Local energies for the Bose–Hubbard model on a sawtooth ring of four triangles

The bonds ⟨ij⟩ are 1–2, 1–3, 1–7, 1–8, 2–3, 3–4, 3–5, 4–5, 5–6, 5–7, 6–7, 7–8. N bosons have H = −Σ t(bᵢ†bⱼ + bⱼ†bᵢ) + Σ U nᵢ(nᵢ − 1)/2. Enclose the lowest eigenvalue E₀ for
  (a) N = 2; t = 1; U = −1
  (b) N = 2; t = 1; U = 8
  (c) N = 2; t = 2 on 1–3, 1–7, 3–5, 5–7 and 1 elsewhere; U = 12

Bounds are rounded outwards (lower ones down, upper ones up). Percentages come from the rounded numbers as printed.

(a) Use the symmetric wavefunction ψ of the N positions, labelled by the sites' occupations. A hop from a site with n bosons then carries a factor n. No off-diagonal element is positive, so by Perron–Frobenius some ground state is nonnegative and has every symmetry. Up to the site permutations (1 3 5 7)(2 4 6 8) and (1 3)(4 8)(5 7), the amplitudes (with their weights) are ψ₁ on 20000000 (4), ψ₂ on 11000000 (16), ψ₃ on 10100000 (8), ψ₄ on 10010000 (16), ψ₅ on 10001000 (4), ψ₆ on 02000000 (4), ψ₇ on 01010000 (8), ψ₈ on 01000100 (4). The weight w counts the configurations that share an amplitude, times N!/Π nᵢ!. H is symmetric for the squared norm Σ wψ², and ⟨H⟩ = Σ wψ(Hψ)/Σ wψ². On the amplitudes, H acts as
  (Hψ)₁ = −ψ₁ − 4ψ₂ − 4ψ₃
  (Hψ)₂ = −ψ₁ − ψ₂ − ψ₃ − ψ₄ − ψ₆ − ψ₇
  (Hψ)₃ = −2ψ₁ − 2ψ₂ − 2ψ₄ − 2ψ₅
  (Hψ)₄ = −ψ₂ − ψ₃ − ψ₄ − ψ₅ − ψ₇ − ψ₈
  (Hψ)₅ = −4ψ₃ − 4ψ₄
  (Hψ)₆ = −4ψ₂ − ψ₆
  (Hψ)₇ = −2ψ₂ − 2ψ₄
  (Hψ)₈ = −4ψ₄
The row sums are −9, −6, −8, −6, −8, −5, −4, −4, so E₀ ≥ −9 (Gershgorin).

For any positive ψ, the lowest level is a weighted average of the entry-by-entry ratios Hψ/ψ, as the overlap of ψ with that nonnegative ground state shows. So the least ratio is a lower bound (Barta), while ⟨H⟩ is an upper bound. ψ = (6, 3, 5, 3, 5, 2, 2, 2) gives Hψ = (−38, −21, −34, −20, −32, −14, −12, −12), with ratios of about −6.33, −7, −6.8, −6.67, −6.4, −7, −6, −6. The least gives E₀ ≥ −7, and ⟨H⟩ = (−912 − 1008 − 1360 − 960 − 640 − 112 − 192 − 96)/(144 + 144 + 200 + 144 + 100 + 16 + 32 + 16) = −1320/199 ≤ −6.6331.

ψ = (20, 11, 17, 10, 16, 8, 7, 6) gives Hψ = (−132, −73, −114, −67, −108, −52, −42, −40), with ratios of about −6.6, −6.64, −6.71, −6.7, −6.75, −6.5, −6, −6.67. The least gives E₀ ≥ −27/4 = −6.75, and ⟨H⟩ = (−10560 − 12848 − 15504 − 10720 − 6912 − 1664 − 2352 − 960)/(1600 + 1936 + 2312 + 1600 + 1024 + 256 + 392 + 144) = −3845/579 ≤ −6.6407.

Hence −6.75 ≤ E₀ ≤ −6.6407, a gap of 1.9% of the trial energy's depth below the best unsymmetrized configuration (at −1). Numerically (uncertified) E₀ ≈ −6.6443, so the lower bound has 97% of the slack.

(b) Now
  (Hψ)₁ = 8ψ₁ − 4ψ₂ − 4ψ₃
  (Hψ)₂ = −ψ₁ − ψ₂ − ψ₃ − ψ₄ − ψ₆ − ψ₇
  (Hψ)₃ = −2ψ₁ − 2ψ₂ − 2ψ₄ − 2ψ₅
  (Hψ)₄ = −ψ₂ − ψ₃ − ψ₄ − ψ₅ − ψ₇ − ψ₈
  (Hψ)₅ = −4ψ₃ − 4ψ₄
  (Hψ)₆ = −4ψ₂ + 8ψ₆
  (Hψ)₇ = −2ψ₂ − 2ψ₄
  (Hψ)₈ = −4ψ₄
The row sums are 0, −6, −8, −6, −8, 4, −4, −4, so E₀ ≥ −8.

ψ = (3, 3, 5, 4, 6, 1, 3, 3) gives Hψ = (−8, −19, −32, −24, −36, −4, −14, −16), with ratios of about −2.67, −6.33, −6.4, −6, −6, −4, −4.67, −5.33. The least gives E₀ ≥ −32/5 = −6.4, and ⟨H⟩ = (−96 − 912 − 1280 − 1536 − 864 − 16 − 336 − 192)/(36 + 144 + 200 + 256 + 144 + 4 + 72 + 36) = −1308/223 ≤ −5.8654.

ψ = (6, 7, 12, 9, 14, 2, 6, 6) gives Hψ = (−28, −42, −72, −54, −84, −12, −32, −36), with ratios of about −4.67, −6, −6, −6, −6, −6, −5.33, −6. The least gives E₀ ≥ −6, and ⟨H⟩ = (−672 − 4704 − 6912 − 7776 − 4704 − 96 − 1536 − 864)/(144 + 784 + 1152 + 1296 + 784 + 16 + 288 + 144) = −71/12 ≤ −5.9166.

Hence −6 ≤ E₀ ≤ −5.9166, a gap of 1.4% of the trial energy's depth below the best unsymmetrized configuration (at 0). Numerically E₀ ≈ −5.9244, so the lower bound has 91% of the slack.

(c) Now
  (Hψ)₁ = 12ψ₁ − 4ψ₂ − 8ψ₃
  (Hψ)₂ = −ψ₁ − 2ψ₂ − ψ₃ − 2ψ₄ − ψ₆ − ψ₇
  (Hψ)₃ = −4ψ₁ − 2ψ₂ − 2ψ₄ − 4ψ₅
  (Hψ)₄ = −2ψ₂ − ψ₃ − 2ψ₄ − ψ₅ − ψ₇ − ψ₈
  (Hψ)₅ = −8ψ₃ − 4ψ₄
  (Hψ)₆ = −4ψ₂ + 12ψ₆
  (Hψ)₇ = −2ψ₂ − 2ψ₄
  (Hψ)₈ = −4ψ₄
The row sums are 0, −8, −12, −8, −12, 8, −4, −4, so E₀ ≥ −12.

ψ = (2, 2, 4, 2, 5, 1, 1, 1) gives Hψ = (−16, −16, −36, −19, −40, 4, −8, −8), with ratios −8, −8, −9, −9.5, −8, 4, −8, −8. The least gives E₀ ≥ −19/2 = −9.5, and ⟨H⟩ = (−128 − 512 − 1152 − 608 − 800 + 16 − 64 − 32)/(16 + 64 + 128 + 64 + 100 + 4 + 8 + 4) = −820/97 ≤ −8.4536.

ψ = (7, 6, 13, 7, 15, 2, 3, 4) gives Hψ = (−44, −51, −114, −61, −132, 0, −26, −28), with ratios of about −6.29, −8.5, −8.77, −8.71, −8.8, 0, −8.67, −7. The least gives E₀ ≥ −44/5 = −8.8, and ⟨H⟩ = (−1232 − 4896 − 11856 − 6832 − 7920 − 624 − 448)/(196 + 576 + 1352 + 784 + 900 + 16 + 72 + 64) = −4226/495 ≤ −8.5373.

Hence −8.8 ≤ E₀ ≤ −8.5373, a gap of 3.1% of the trial energy's depth below the best unsymmetrized configuration (at 0). Numerically E₀ ≈ −8.5732, so the lower bound has 86% of the slack.